A lower bound worked in full for H₃SiAlH with Si–H2 at 1.8 Å, (3e, 3o)

The model geometry is Cs, with these bond lengths in Å: Al–Si 2.48; Al–H1 1.61; Si–H2 1.50; Si–H3, Si–H4 1.50. Angles: H2–Si–Al 116°, H3–Si–Al 109°, H1–Al–Si 121°. Dihedrals: H3–Si–Al–H1 122°, H2–Si–Al–H1 0°. From there Si–H2 is set to 1.8 Å, the pieces moving rigidly. H is the Coulomb Hamiltonian of 3 electrons in the 3 natural orbitals of a ²A′ CASSCF/cc-pVDZ solution, with 14 inner orbitals (11 a′, 3 a″) kept full.

Orbitals (Cs labels; main atomic weights):
1 (a′): σ(Si–H2); H2 1s 53%, Si 3p 36%
2 (a′): on Al; Al 3p 63%, Al 3s 27%
3 (a′): σ*(Si–H2); H2 1s 44%, Si 3p 38%

With E_pq = Σ_σ a†_pσ a_qσ, and leaving out the constant energy of the nuclei and inner orbitals, H = Σ h_pq E_pq + ½ Σ (pq|rs)(E_pq E_rs − δ_qr E_ps). The integrals below, rounded to whole millihartrees (mEh), define this finite model, whose lower bounds say nothing about the continuum. Those not related to them by permutation symmetry are zero.
h₁₁ = −1097, h₂₂ = −599, h₃₃ = −641, h₁₂ = −20, h₁₃ = 56, h₂₃ = 57
(11|11) = 499, (22|22) = 349, (33|33) = 510, (11|22) = 154, (11|33) = 487, (22|33) = 162
(12|12) = 8, (13|13) = 133, (23|23) = 10
(11|12) = 37, (11|13) = −75, (11|23) = −40, (12|13) = −20, (12|22) = −20, (12|23) = −6, (12|33) = 35, (13|22) = 15, (13|23) = 18, (13|33) = −83, (22|23) = 21, (23|33) = −42

Enclose its lowest doublet energy E by a trial state and a certificate short enough to check.

Energy bounds are rounded outwards (lower ones down, upper ones up), and floors on eigenvalues and the certificate's constant are rounded down. Gaps come from the printed energies.

The determinant Φ with occupations |210⟩ has E₀ = 2h₁₁ + h₂₂ + (11|11) + 2(11|22) − (12|12) = −1994. These orthogonal functions have its spin:
E₃₁²Φ/2, with coupling to Φ (13|13) = 133, lies −2h₁₁ + 2h₃₃ − (11|11) + (33|33) − 2(11|22) + 2(22|33) + (12|12) − (23|23) = 937 above it
E₂₁E₃₁Φ, with coupling to Φ (12|13) = −20, lies −2h₁₁ + h₂₂ + h₃₃ − (11|11) + (22|22) − 2(11|22) + 2(22|33) + (12|12) − (23|23) = 818 above it
E₃₁E₃₂Φ, with coupling to Φ (13|23) = 18
On Φ and these, H − E₀ has the lower triangle [0; 133, 937; −20, 36, 818; 18, −32, 6, 966]. The coefficients 1, −0.14, 0.03, −0.02 give E ≤ −1994 − 20.161/1.0209 ≤ −2013.74. Full CI, which is numerically exact, gives E ≤ −2013.908, so the correlation energy E₀ − E is 19.908 mEh.

On 3 electrons, H is a sum over pairs of K = (h + h′)/2 + v, where h and h′ act on the pair's two electrons and v is their repulsion. A doublet has on average 1.5 singlet and 1.5 triplet pairs. Each costs at least K's lowest eigenvalue for its spin (the D condition). The normalized pair 11 has 2×(−1097)/2 + 499 = −598.0, and 12 has (−1097 − 599)/2 + 154 ± 8. Here are K's blocks, as rounded lower triangles, each with a floor on its eigenvalues that was proved by exact elimination.
Singlet 11, 12, 13, 22, 23, 33: [−598.0; 38.2, −686.0; −66.5, −31.5, −249.0; 8.0, −42.4, −8.5, −250.0; −28.3, 37.0, 43.0, 70.0, −448.0; 133.0, 25.5, −77.8, 10.0, −19.1, −131.0] ≥ −715.7
Triplet 12, 13, 23: [−702.0; 8.5, −515.0; −49.0, 7.0, −468.0] ≥ −712.4
So E ≥ −1.5×715.7 − 1.5×712.4 ≥ −2142.2, a gap of 644% of the correlation energy.

Holes give the Q condition. The full shell has the Fock elements F₁₁ = −1097 + 499 + 2×154 − 8 + 2×487 − 133 = 543, F₂₂ = −599 + 349 + 2×154 − 8 + 2×162 − 10 = 364, F₃₃ = −641 + 510 + 2×487 − 133 + 2×162 − 10 = 1024, F₁₂ = 49, F₁₃ = −66 and F₂₃ = −24, and the energy tr(h + F) = −406. Its 3 holes have −F for h and the same repulsion, and form 1.5 singlet and 1.5 triplet pairs.
Singlet 11, 12, 13, 22, 23, 33: [−44.0; 17.7, −291.5; −59.4, −48.0, −163.5; 8.0, −62.9, −8.5, −15.0; −28.3, 42.0, 28.5, 46.7, −522.0; 133.0, 25.5, −70.7, 10.0, −42.4, −514.0] ≥ −583.4
Triplet 12, 13, 23: [−307.5; −8.0, −429.5; −54.0, −7.5, −542.0] ≥ −554.5
So E ≥ −406 − 1.5×583.4 − 1.5×554.5 ≥ −2112.9, a gap of 497%.

Subtracting squares first does better. Let γ_pq = ⟨E_pq⟩ and Γ_pq,rs = Σ_στ ⟨a†_pσ a†_qτ a_sτ a_rσ⟩ = Γ_qp,sr = Γ_rs,pq in a real state, so that ⟨H⟩ = Σ h_pq γ_pq + ½ Σ (pr|qs) Γ_pq,rs. ‖B‖² is ⟨B†B⟩ summed over any spin components, P†_pq = a†_p↑a†_q↓ + a†_q↑a†_p↓ (one term if p = q), and σ_pq = a†_p σ a_q with Pauli's matrices.
s₁ = ‖P†₁₁ + 0.16P†₁₂ + 0.15P†₃₃ − 0.05P†₂₃‖² = 1.0787 − 1.0256γ₁₁ − 0.0281γ₂₂ − 0.025γ₃₃ − 0.32γ₁₂ + 0.016γ₁₃ + 0.015γ₂₃ + 0.5Γ₁₁,₁₁ + 0.0256Γ₁₂,₁₂ + 0.0256Γ₁₂,₂₁ + 0.0025Γ₂₃,₂₃ + 0.0025Γ₂₃,₃₂ + 0.01125Γ₃₃,₃₃ + 0.32Γ₁₁,₁₂ − 0.1Γ₁₁,₂₃ + 0.15Γ₁₁,₃₃ − 0.016Γ₁₂,₂₃ − 0.016Γ₁₂,₃₂ + 0.048Γ₁₂,₃₃ − 0.015Γ₂₃,₃₃
s₂ = ‖P†₁₃ − 0.77P†₁₁ − 0.16P†₁₂ − 0.12P†₃₃‖² = 2.6585 − 1.6185γ₁₁ − 0.0256γ₂₂ − 1.0144γ₃₃ − 0.2464γ₁₂ + 1.78γ₁₃ + 0.32γ₂₃ + 0.29645Γ₁₁,₁₁ + 0.0256Γ₁₂,₁₂ + 0.0256Γ₁₂,₂₁ + Γ₁₃,₁₃ + Γ₁₃,₃₁ + 0.0072Γ₃₃,₃₃ + 0.2464Γ₁₁,₁₂ − 1.54Γ₁₁,₁₃ + 0.0924Γ₁₁,₃₃ − 0.32Γ₁₂,₁₃ − 0.32Γ₁₂,₃₁ + 0.0384Γ₁₂,₃₃ − 0.24Γ₁₃,₃₃
s₃ = ‖σ₁₃ − 0.14σ₃₁ + 0.04σ₂₁ + 0.03σ₂₂‖² = 0.0636γ₁₁ + 0.0027γ₂₂ + 3γ₃₃ + 0.0072γ₁₂ − 0.0032Γ₁₂,₁₂ − 0.0016Γ₁₂,₂₁ − 2.0392Γ₁₃,₁₃ − 1.0196Γ₁₃,₃₁ − 0.0027Γ₂₂,₂₂ − 0.24Γ₁₁,₂₃ + 0.84Γ₁₁,₃₃ + 0.0224Γ₁₂,₁₃ − 0.0072Γ₁₂,₂₂ − 0.1032Γ₁₂,₂₃ + 0.0112Γ₁₂,₃₁ − 0.0516Γ₁₂,₃₂

In ⟨H⟩ − 238.5s₁ − 105.1s₂ − 50.9s₃, these coefficients change:
constant: −1.0787×238.5 − 2.6585×105.1 ≥ −536.68
γ₁₁: −1097 + 1.0256×238.5 + 1.6185×105.1 − 0.0636×50.9 ≈ −685.53
γ₂₂: −599 + 0.0281×238.5 + 0.0256×105.1 − 0.0027×50.9 ≈ −589.75
γ₃₃: −641 + 0.025×238.5 + 1.0144×105.1 − 3×50.9 ≈ −681.12
γ₁₂: −40 + 0.32×238.5 + 0.2464×105.1 − 0.0072×50.9 ≈ 61.85
γ₁₃: 112 − 0.016×238.5 − 1.78×105.1 ≈ −78.89
γ₂₃: 114 − 0.015×238.5 − 0.32×105.1 ≈ 76.79
Γ₁₁,₁₁: 249.5 − 0.5×238.5 − 0.29645×105.1 ≈ 99.09
Γ₁₂,₁₂: 154 − 0.0256×238.5 − 0.0256×105.1 + 0.0032×50.9 ≈ 145.37
Γ₁₂,₂₁: 8 − 0.0256×238.5 − 0.0256×105.1 + 0.0016×50.9 ≈ −0.71
Γ₁₃,₁₃: 487 − 105.1 + 2.0392×50.9 ≈ 485.7
Γ₁₃,₃₁: 133 − 105.1 + 1.0196×50.9 ≈ 79.8
Γ₂₂,₂₂: 174.5 + 0.0027×50.9 ≈ 174.64
Γ₂₃,₂₃: 162 − 0.0025×238.5 ≈ 161.4
Γ₂₃,₃₂: 10 − 0.0025×238.5 ≈ 9.4
Γ₃₃,₃₃: 255 − 0.01125×238.5 − 0.0072×105.1 ≈ 251.56
Γ₁₁,₁₂: 74 − 0.32×238.5 − 0.2464×105.1 ≈ −28.22
Γ₁₁,₁₃: −150 + 1.54×105.1 ≈ 11.85
Γ₁₁,₂₃: −40 + 0.1×238.5 + 0.24×50.9 ≈ −3.93
Γ₁₁,₃₃: 133 − 0.15×238.5 − 0.0924×105.1 − 0.84×50.9 ≈ 44.76
Γ₁₂,₁₃: −80 + 0.32×105.1 − 0.0224×50.9 ≈ −47.51
Γ₁₂,₂₂: −40 + 0.0072×50.9 ≈ −39.63
Γ₁₂,₂₃: −12 + 0.016×238.5 + 0.1032×50.9 ≈ −2.93
Γ₁₂,₃₁: −40 + 0.32×105.1 − 0.0112×50.9 ≈ −6.94
Γ₁₂,₃₂: 30 + 0.016×238.5 + 0.0516×50.9 ≈ 36.44
Γ₁₂,₃₃: 36 − 0.048×238.5 − 0.0384×105.1 ≈ 20.52
Γ₁₃,₃₃: −166 + 0.24×105.1 ≈ −140.78
Γ₂₃,₃₃: −84 + 0.015×238.5 ≈ −80.42
Sharing each, unrounded, among its equal moments gives new integrals, and a new K.
Singlet 11, 12, 13, 22, 23, 33: [−487.34; 1.92, −492.98; −19.51, −8.03, −117.83; 8.00, −6.16, −8.49, −240.47; −2.78, −2.97, 68.46, 56.85, −464.63; 44.76, 14.51, −127.44, 10.00, −29.72, −178.00] ≥ −493.88
Triplet 12, 13, 23: [−491.55; −1.09, −277.43; 0.04, 32.46, −483.43] ≥ −491.58
So E ≥ −536.68 − 1.5×493.88 − 1.5×491.58 = −2014.87, a gap of 4.8%, and with the short trial state −2014.87 ≤ E ≤ −2013.74.

What each square buys, with the weights optimized afresh each time:
square | E ≥ with those up to it | E ≥ with all but it
s₁ | −2074.4 | −2124.5
s₂ | −2020.4 | −2074.4
s₃ | −2014.9 | −2020.4

A semidefinite program over all squares of aa, a†a† and a†a (DQG) certifies −2013.932 (a gap of 0.12%, in 0.01 s). Adding T1 and T2′, the sums of two squares of cubic operators whose three-electron terms cancel, gives −2013.909 (exact but for rounding).